The total spin of the ground state of a Heisenberg magnet on a ring of eight sites

Site i has spin sᵢ and spin vector Sᵢ (ħ = 1). How large can the total spin of a ground state be, and how much does a larger spin cost?
  (a) H = 2S₁·S₂ + S₁·S₈ + S₂·S₃ + 2S₃·S₄ + S₄·S₅ + 2S₅·S₆ + S₆·S₇ + 2S₇·S₈, with all spins 1
  (b) H = S₁·S₂ + 3S₁·S₈ + 3S₂·S₃ + S₃·S₄ + 3S₄·S₅ + S₅·S₆ + 3S₆·S₇ + S₇·S₈, with all spins 1/2

Bounds are rounded outwards (lower ones down, upper ones up). Percentages come from the rounded numbers as printed.

(a) First take the state with
  the singlets S₁·S₂ = S₃·S₄ = S₅·S₆ = S₇·S₈ = −2
A bond between separate factors of the state gives ⟨Sᵢᶻ⟩⟨Sⱼᶻ⟩. This gives ⟨H⟩ = 2·(−2) + 2·(−2) + 2·(−2) + 2·(−2) = −16.

Two groups of sites whose spins add up to p and q have, at total spin S, a scalar product of at least [S(S+1) − p(p+1) − q(q+1)]/2. When a block's field μ equals one of its allowed values of S, S(S+1)/2 − μS is least there. A multiplet of spin 3 or more has a member with Σᵢ Sᵢᶻ ≥ 3. On it, write H as the sum of the left sides in
  2[S₁·S₂ − (S₁ + S₂)ᶻ] ≥ 2[(2 − 2·2)/2 − 1] = −4
  S₁·S₈ − (S₁ + S₈)ᶻ ≥ (2 − 2·2)/2 − 1 = −2
  S₂·S₃ − (S₂ + S₃)ᶻ ≥ −2
  2[S₃·S₄ − (S₃ + S₄)ᶻ] ≥ −4
  S₄·S₅ − (S₄ + S₅)ᶻ ≥ −2
  2[S₅·S₆ − (S₅ + S₆)ᶻ] ≥ −4
  S₆·S₇ − (S₆ + S₇)ᶻ ≥ −2
  2[S₇·S₈ − (S₇ + S₈)ᶻ] ≥ −4
  3Σᵢ Sᵢᶻ ≥ 9
The shared terms add up: −2 − 1 + 3 = 0 for S₁ᶻ, S₂ᶻ, S₄ᶻ, S₆ᶻ; −1 − 2 + 3 = 0 for S₈ᶻ, S₃ᶻ, S₅ᶻ, S₇ᶻ. So its energy is at least −15.

Every ground state therefore has spin at most 2, and reaching spin 3 costs at least −15 + 16 = 1. Numerically (uncertified) the two energies are −17.710 and −12.147, so that is 18% of the true cost.

(b) First take −a + 5b − c − d, where a = (1,2)(3,8)(4,5)(6,7), b = (1,8)(2,3)(4,5)(6,7), c = (1,6)(2,3)(4,5)(7,8), d = (1,8)(2,3)(4,7)(5,6) are products of singlets (↑↓ − ↓↑)/√2. Between two of them, Sᵢ·Sⱼ is −3/4 or 3/4 times the overlap if their bonds link i to j in an odd or even number of steps, and otherwise 0. So
  ⟨a|H|a⟩ = (3/4)(−1 − 3 − 3) = −21/4
  ⟨a|b⟩ = −1/2, ⟨a|H|b⟩ = (−3/8)(−1 − 3 − 3 − 3 − 3) = 39/8
  ⟨a|c⟩ = 1/4, ⟨a|H|c⟩ = (3/16)(−1 − 3 − 3 − 3 − 3 − 1) = −21/8
  ⟨a|d⟩ = 1/4, ⟨a|H|d⟩ = (3/16)(−1 − 3 − 3 − 3 − 1 − 3) = −21/8
  ⟨b|H|b⟩ = (3/4)(−3 − 3 − 3 − 3) = −9
  ⟨b|c⟩ = −1/2, ⟨b|H|c⟩ = (−3/8)(−3 − 3 − 3 − 3 − 1) = 39/8
  ⟨b|d⟩ = −1/2, ⟨b|H|d⟩ = (−3/8)(−3 − 3 − 3 − 1 − 3) = 39/8
  ⟨c|H|c⟩ = (3/4)(−3 − 3 − 1) = −21/4
  ⟨c|d⟩ = 1/4, ⟨c|H|d⟩ = (3/16)(−3 − 3 − 3 − 1 − 3 − 1) = −21/8
  ⟨d|H|d⟩ = (3/4)(−3 − 3 − 1) = −21/4
and ⟨H⟩ = [−21/4 − 10·(39/8) + 2·(−21/8) + 2·(−21/8) + 25·(−9) − 10·(39/8) − 10·(39/8) − 21/4 + 2·(−21/8) − 21/4]/[1 − 10·(−1/2) + 2·(1/4) + 2·(1/4) + 25 − 10·(−1/2) − 10·(−1/2) + 1 + 2·(1/4) + 1] = −1611/178 ≤ −9.0505.

If the spins of two groups of sites add up to p ≥ q, the scalar product of their spin vectors is at least −q(p + 1). A multiplet of spin 1 or more has a member with Σᵢ Sᵢᶻ ≥ 1. On it, write H as the sum of the left sides in
  2[S₁·S₈ − (S₁ + S₈)ᶻ] ≥ 2[(2 − 2·(3/4))/2 − 1] = −3/2
  2[S₂·S₃ − (S₂ + S₃)ᶻ] ≥ −3/2
  2[S₄·S₅ − (S₄ + S₅)ᶻ] ≥ −3/2
  2[S₆·S₇ − (S₆ + S₇)ᶻ] ≥ −3/2
  S₂·(S₁ + S₃) ≥ −(1/2)·2 = −1
  S₄·(S₃ + S₅) ≥ −1
  S₆·(S₅ + S₇) ≥ −1
  S₈·(S₁ + S₇) ≥ −1
  2Σᵢ Sᵢᶻ ≥ 2
Here 2 + 1 = 3 for S₁·S₈, S₂·S₃, S₄·S₅, S₆·S₇; −2 + 2 = 0 for S₁ᶻ, S₈ᶻ, S₂ᶻ, S₃ᶻ, S₄ᶻ, S₅ᶻ, S₆ᶻ, S₇ᶻ. So its energy is at least −8.

Every ground state therefore has spin 0, and reaching spin 1 costs at least −8 + 1611/178 = 187/178 ≥ 1.0505. Numerically the two energies are −9.138 and −6.747, so that is 44% of the true cost.